The hyperfine ground state of a copper complex with 13 nuclei

A spin 1/2, S₁, has H = Σ A S₁·I (model values, MHz) with 1 × ⁶³Cu (I = 3/2, A = 30), 1 × ¹H (I = 1/2, A = 6), 8 × ³⁵Cl (I = 3/2, A = 3), 2 × ³⁵Cl (I = 3/2, A = −5) and 1 × ¹H (I = 1/2, A = −20). Bound the lowest energy E₀.

Bounds are rounded outwards (lower ones down, upper ones up), term by term in the sums for δ. Errors come from the printed bounds.

E₀ is at least the sum of the minima of H's parts, and for spins a ≤ b a dot product lies between −a(b+1) and ab. Nucleus by nucleus, E₀ ≥ −30×(1/2)×(3/2 + 1) − 6×(1/2)×(1/2 + 1) − 8×3×(1/2)×(3/2 + 1) − 2×5×(1/2)×(3/2) − 20×(1/2)×(1/2) = −84.5.

Call the groups' total spins S₂ to S₆. A star of bonds has no sign problem, so by Perron–Frobenius the ground state has each at its largest size, K = 3/2 for S₂, 1/2 for S₃, 8×3/2 = 12 for S₄, 2×3/2 = 3 for S₅ and 1/2 for S₆. Lieb–Mattis gives its total spin, S = |3/2 + 1/2 + 12 − 3 − 1/2 − 1/2| = 10. The collinear state gives E₀ ≤ −(1/2)×(30×3/2 + 6×1/2 + 3×12 + 5×3 + 20×1/2) = −54.5, and group by group E₀ ≥ −30×(1/2)×(3/2 + 1) − 6×(1/2)×(1/2 + 1) − 3×(1/2)×(12 + 1) − 5×(1/2)×3 − 20×(1/2)×(1/2) = −74.

Slice the couplings into nested layers, each with one coupling to a sum of spins S(…):
  24 S₁·S₂ ≥ −24×(1/2)×(3/2 + 1) = −30
  3 S₁·S(2,3) ≥ −3×(1/2)×(2 + 1) = −4.5
  3 S₁·S(2,3,4) ≥ −3×(1/2)×(14 + 1) = −22.5
  −5 S₁·S₅ ≥ −5×(1/2)×3 = −7.5
  −20 S₁·S₆ ≥ −20×(1/2)×(1/2) = −5
So E₀ ≥ −69.5.

The negative couplings give at least −12.5, and the positive ones can be treated better. For spin 1/2 and A > 0 the ground state has every group up and the central spin down, mixed with single flip-flops. Its energy is −ΣAK/2 − δ, where the secular equation reads δ = Σ A²K/(2ΣAK + 2δ − A). Here 2ΣAK = 168 and A²K = 30²×3/2 = 1350, 6²×1/2 = 18, 3²×12 = 108. The right side falls with δ, so upper and lower bounds alternate, starting from half the largest A:
  δ ≤ 15 gives δ ≥ 1350/168 + 18/192 + 108/195 ≥ 8.035 + 0.093 + 0.553 = 8.681
  δ ≥ 8.681 gives δ ≤ 1350/155.362 + 18/179.362 + 108/182.362 ≤ 8.69 + 0.101 + 0.593 = 9.384
  δ ≤ 9.384 gives δ ≥ 1350/156.768 + 18/180.768 + 108/183.768 ≥ 8.6114 + 0.0995 + 0.5876 = 9.2985
  δ ≥ 9.2985 gives δ ≤ 1350/156.597 + 18/180.597 + 108/183.597 ≤ 8.6209 + 0.0997 + 0.5883 = 9.3089
So E₀ ≥ −12.5 − (168/4 + 9.3089) = −63.8089.

From above, couple spins of sizes a and b to c (a ⊗ b → c), step by step. In a coupled state Sᵢ acts as gᵢS(X) (projection theorem), with g = 1 at first. Joining X to Y adds the energy G times the product S(X)·S(Y), where G = Σ A gᵢgⱼ over the bonds between them:
  Align S(1,5,6) to 4: g = 1/8 for spin 1/2 and 3/4 for spin 3, inner bonds −5×1.5 − 20×0.25 = −12.5.
  Align S(3,4) to 25/2: g = 1/25 for spin 1/2 and 24/25 for spin 12.
  S(1,5,6) with S₂, 4 ⊗ 3/2 → 5/2: product (8.75 − 20 − 3.75)/2 = −7.5, G = 30×(1/8) = 3.75, energy −28.125; g scales by (20 − 7.5)/8.75 = 10/7 and −3/7.
  S(1,2,5,6) with S(3,4), 5/2 ⊗ 25/2 → 10: product (110 − 8.75 − 168.75)/2 = −33.75, G = 6×(1/25)×(5/28) + 3×(5/28)×(24/25) = 39/70, energy −1053/56.
So E₀ ≤ −12.5 − 28.125 − 1053/56 = −416/7, with S = 10.

Diagonalizing 186 states certifies −62.658 ≤ E₀ ≤ −62.657 MHz. Measured from the upper end, and relative to the 8.157 that it gains below the collinear state, the errors are 268% for nuclei, 139% for groups, 84% for layers, 14% for δ and 40% for the coupled state. At total Sᶻ = 10, ⟨Sᶻ⟩ ≈ −0.400 for S₁, 1.322 for S₂, 0.480 for S₃, 11.750 for S₄, −2.713 for S₅ and −0.440 for S₆, which add up to it apart from rounding.